Coupled CH₃ and CD₃ tops in dimethylarsine

In dimethylarsine (SMILES C[AsH]C), top 1 is a CH₃ on As and top 2 a CD₃ on As. Let φᵢ be top i's angle from the potential's minimum, right-handed about the bond that points out to it. With pᵢ = −i∂/∂φᵢ, yᵢ = 1 − cos 3φᵢ and sᵢ = sin 3φᵢ, the model on the torus is, in cm⁻¹,

H = 5.48p₁² + 2.92p₂² − 0.22p₁p₂ + 281y₁ + 281y₂ + 30y₁y₂ − 26s₁s₂.

The potential was fitted to MP2/def2-TZVP energies of relaxed structures (rms error 5 cm⁻¹), and the kinetic terms come from the moments of inertia; the rounded numbers define H. Each pᵢ is conserved modulo 3. Let E(σ₁,σ₂) be the lowest level with pᵢ ≡ σᵢ, and bound E(0,0), E(1,0), E(0,1), E(1,1) and E(1,−1) well enough to order them. All claims are about this model, not about experiment.

Bounds, including derived ones and the separated tops' levels, are rounded outwards (lower ones down, upper ones up), unless marked ≈. The percentage comes from the printed numbers.

First separate the tops, using −0.22p₁p₂ ≥ −0.11(p₁² + p₂²), 30y₁y₂ ≥ 0 and −26s₁s₂ ≥ −13(s₁² + s₂²). Then H ≥ h₁ + h₂, with h₁ = 5.37p₁² + 281y₁ − 13s₁² and h₂ = 2.81p₂² + 281y₂ − 13s₂². Plane waves with a bounded tail give their two lowest levels from below: h₁ has 76.18 and 223.267 for σ = 0, and 76.182 and 223.195 for σ = ±1; h₂ has 55.605 and 164.217 for σ = 0, and 55.605 and 164.216 for σ = ±1. The sum of the two tops' lowest levels bounds a sector's lowest level. The smaller sum with one top excited, β, bounds its next level.

sector | separable bound | β
(0,0) | 131.785 | 240.397
(1,0) | 131.787 | 240.399
(0,1) | 131.785 | 240.396
(1,1) | 131.787 | 240.398
(1,−1) | 131.787 | 240.398

Against the upper bound E(0,0) ≤ 139.535586 found below, this is 7.75 too low (5.6% of E(0,0), in 400 ms), whereas the product state closest to the last Ritz vector below gives E(0,0) ≤ 139.583, 0.047 higher. Switching on one coupling at a time (uncertified), −0.22p₁p₂ moves the level by −0.012 and leaves a slack of 1.9; 30y₁y₂ moves the level by 0.48 and leaves a slack of 0.48; −26s₁s₂ moves the level by −0.11 and leaves a slack of 5.4.

In waves with pᵢ = σᵢ + 3kᵢ, the diagonal is the kinetic energy plus 592, and the elements for a step in (p₁, p₂) are −155.5 for ±(3, 0), −155.5 for ±(0, 3), 14 for ±(3, 3) and 1 for ±(3, −3). Keep |kᵢ| ≤ M. The Ritz vector's mean and variance, evaluated exactly, go into Temple's inequality with β. In the table it first beats the separable bound at M = 3, where it is 140.010 − 300.19/(240.397 − 140.010) ≈ 137.02 for E(0,0). Differences between sectors are taken before the levels' bounds are rounded.

M | E(0,0) | E(1,0) − E(0,0) | E(0,1) − E(0,0) | E(1,1) − E(1,−1) | time
1 | [−309, 203] | [−567, 516] | [−545, 515] | [−611, 616] | 9 ms
2 | [112, 147] | [−37, 35] | [−35, 35] | [−40, 40] | 20 ms
3 | [137.0, 140.1] | [−3.4, 3.1] | [−3.5, 3.2] | [−4.1, 4.1] | 30 ms
4 | [139.40, 139.56] | [−0.16, 0.15] | [−0.21, 0.16] | [−0.24, 0.24] | 50 ms
5 | [139.5320, 139.5360] | [−0.0024, 0.0057] | [−0.007, 0.005] | [−0.008, 0.008] | 70 ms
6 | [139.535531, 139.535590] | [0.00169, 0.00182] | [−0.00012, 0.00008] | [−0.00014, 0.00014] | 100 ms
7 | [139.535584, 139.535586] | [0.0017566, 0.0017577] | [0.84×10⁻⁵, 1.04×10⁻⁵] | [−1.4×10⁻⁶, 1.4×10⁻⁶] | 200 ms
8 | [139.535585, 139.535586] | [0.0017571, 0.0017572] | [9.782×10⁻⁶, 9.794×10⁻⁶] | [−10×10⁻⁹, 9×10⁻⁹] | 200 ms
9 | [139.535585, 139.535586] | [0.0017571, 0.0017572] | [9.7906×10⁻⁶, 9.7908×10⁻⁶] | [−1.87×10⁻¹⁰, −1.11×10⁻¹⁰] | 300 ms
10 | [139.535585, 139.535586] | [0.0017571, 0.0017572] | [9.7907×10⁻⁶, 9.7908×10⁻⁶] | [−1.4900×10⁻¹⁰, −1.4878×10⁻¹⁰] | 300 ms
11 | [139.535585, 139.535586] | [0.0017571, 0.0017572] | [9.7907×10⁻⁶, 9.7908×10⁻⁶] | [−1.4890×10⁻¹⁰, −1.4889×10⁻¹⁰] | 400 ms

The sign of E(1,0) − E(0,0) is fixed at M = 6, the sign of E(0,1) − E(0,0) is fixed at M = 7 and the sign of E(1,1) − E(1,−1) is fixed at M = 9. The last row's bounds also put E(1,0) − E(0,1) in [0.0017473, 0.0017474] and E(1,1) − E(1,0) in [9.7908×10⁻⁶, 9.7909×10⁻⁶], so the order in dimethylarsine is E(0,0) < E(0,1) < E(1,0) < E(1,1) < E(1,−1). The splitting E(1,0) − E(0,0) is 52.676 to 52.680 MHz. For independent tops the splittings would add; here the mean of E(1,±1) departs from that by an amount in [2.25×10⁻¹⁰, 2.26×10⁻¹⁰]. Alone, and uncertified, −0.22p₁p₂ would make E(1,1) − E(1,−1) equal to −2.1×10⁻¹⁰, and −26s₁s₂ to 6.2×10⁻¹³.

Gaps and ratios use the printed bounds unless stated. Intermediate decimals and uncertified values are each rounded from full precision. The conclusions use the row M = 11.